Is there a gap in a four-state chain with the moves 01 ↔ 10 and 12 ↔ 30?

Each site of an infinite chain has the states |0⟩, |1⟩, |2⟩, |3⟩, and H = Σhᵢ, where hᵢ acts on 2 consecutive sites as P₁ + P₂, with orthogonal projectors on
P₁: |01⟩ + 2|10⟩
P₂: |12⟩ − 3|30⟩
Bound Δ, the infimum of the positive spectrum over all finite defects and domain walls between zero-energy states.

All bounds are rounded outwards (lower ones down, upper ones up). The percentage after “at least” comes from the printed bounds, and is rounded down.

The moves conserve the counts N(1) − N(2) and N(1) + N(3). Up to period 3, the repeating patterns on which no term acts are 0, 1, 2, 3, 02, 13, 23, 002, 022, 032, 113, 132, 133, 223 and 233.

Upper bounds. H maps a finite defect in such patterns only to other shapes and positions of it, and any positive level among these is at least Δ (z is the Bloch phase per step, tried at ±1). A search of hundreds of defects for low levels gave these examples:
- …111 222… and …111 30 222… form a closed class, which stays in place. On it 10H = [[1,−3], [−3,9]]. Here there is 1 zero mode, and the next level is 1.
- …111 21 333…, …111 301 333… and …111 310 333… form a closed class, which stays in place. On it 10H = [[1,−3,0], [−3,11,4], [0,4,8]]. Here there is 1 zero mode, and the next level is (10 − 3√2)/10 ≤ 0.5758.
- …000 1 000… only hops, in steps of 1. On it 5H = 5 + 2z + 2z⁻¹. At z = −1 this is 1/5.

On 3 sites, h₁+h₂ splits the strings on which it acts into connected classes:
001 010 100 (and 1 more with this spectrum): [[1,2,0], [2,5,2], [0,2,4]]/5, eigenvalues 0, 3/5, 7/5
012 030 102: [[3,−3,4], [−3,9,0], [4,0,8]]/10, characteristic polynomial x(50x² − 100x + 49), eigenvalues 0, (10 − √2)/10, (10 + √2)/10
013 103 (and 7 more with this spectrum): [[1,2], [2,4]]/5, eigenvalues 0, 1
121 301 310: [[1,−3,0], [−3,11,4], [0,4,8]]/10, characteristic polynomial x(50x² − 100x + 41), eigenvalues 0, (10 − 3√2)/10, (10 + 3√2)/10

Lower bounds. Let εₘ be the least nonzero level of m consecutive terms with open ends. Terms more than 1 apart commute, so their products are ≥ 0, and ‖h‖ ≤ 1. Squaring the block and adding its translates, as Knabe did, then gives Δ ≥ (mεₘ − 1)/(m − 1). Gosset and Mozgunov's weights j(m + 1 − j) on the terms give (35/32)(ε₅ − 1/7) at m = 5. A semidefinite program also finds a γ for which H² − γH splits into positive m-term pieces and positive distant products, so Δ ≥ γ.
m | largest matrix | εₘ ≥ | in the class of | Knabe | Gosset–Mozgunov | unknowns in the program | γ | seconds
2 | 3 | 0.5757 | 121 | 0.1514 | 0.1514 | 2 | 0.199999 | 0.07
3 | 6 | 0.4169 | 1211 | 0.125 | 0.162 | – | not run | 0.03
4 | 10 | 0.3415 | 12111 | 0.122 | 0.168 | – | not run | 0.07
5 | 20 | 0.2997 | 121111 | 0.124 | 0.171 | – | not run | 0.2

A short certificate, checked exactly, is M = {h₁,h₂} + ΣᵢΣ_P aᵢ(P) Pᵢ ≥ 0, where h = ΣP:
projector | a₁, a₂ | 1 − Σa
P₁ | 2/5, 2/5 | 1/5
P₂ | 1/2, 3/10 | 1/5
The anticommutators have total weight 1 at distance 1, as in H², and farther terms commute and have products ≥ 0. So the translates of M add up to at most H² − (1/5)H, and Δ ≥ 1/5. On each class of connected states on which a term acts, M is
001 010 100 (and 1 more with this spectrum): [[2,6,4], [6,18,12], [4,12,8]]/25, eigenvalues 0 (×2), 28/25
012 030 102: [[15,−15,20], [−15,27,−12], [20,−12,32]]/100, characteristic polynomial x(500x² − 370x + 49), eigenvalues 0, (37 − √389)/100, (37 + √389)/100
013 103 (and 1 more with this spectrum): [[2,4], [4,8]]/25, eigenvalues 0, 2/5
112 130 (and 2 more with this spectrum): [[3,−9], [−9,27]]/100, eigenvalues 0, 3/10
120 300 (and 2 more with this spectrum): [[1,−3], [−3,9]]/20, eigenvalues 0, 1/2
121 301 310: [[5,−21,−12], [−21,89,52], [−12,52,32]]/100, characteristic polynomial x(2500x² − 3150x + 41), eigenvalues 0, 0.0132, 1.25

The certificate meets the last defect's level, so Δ = 1/5 exactly. The level ε₅ exceeds Δ by at least 49%.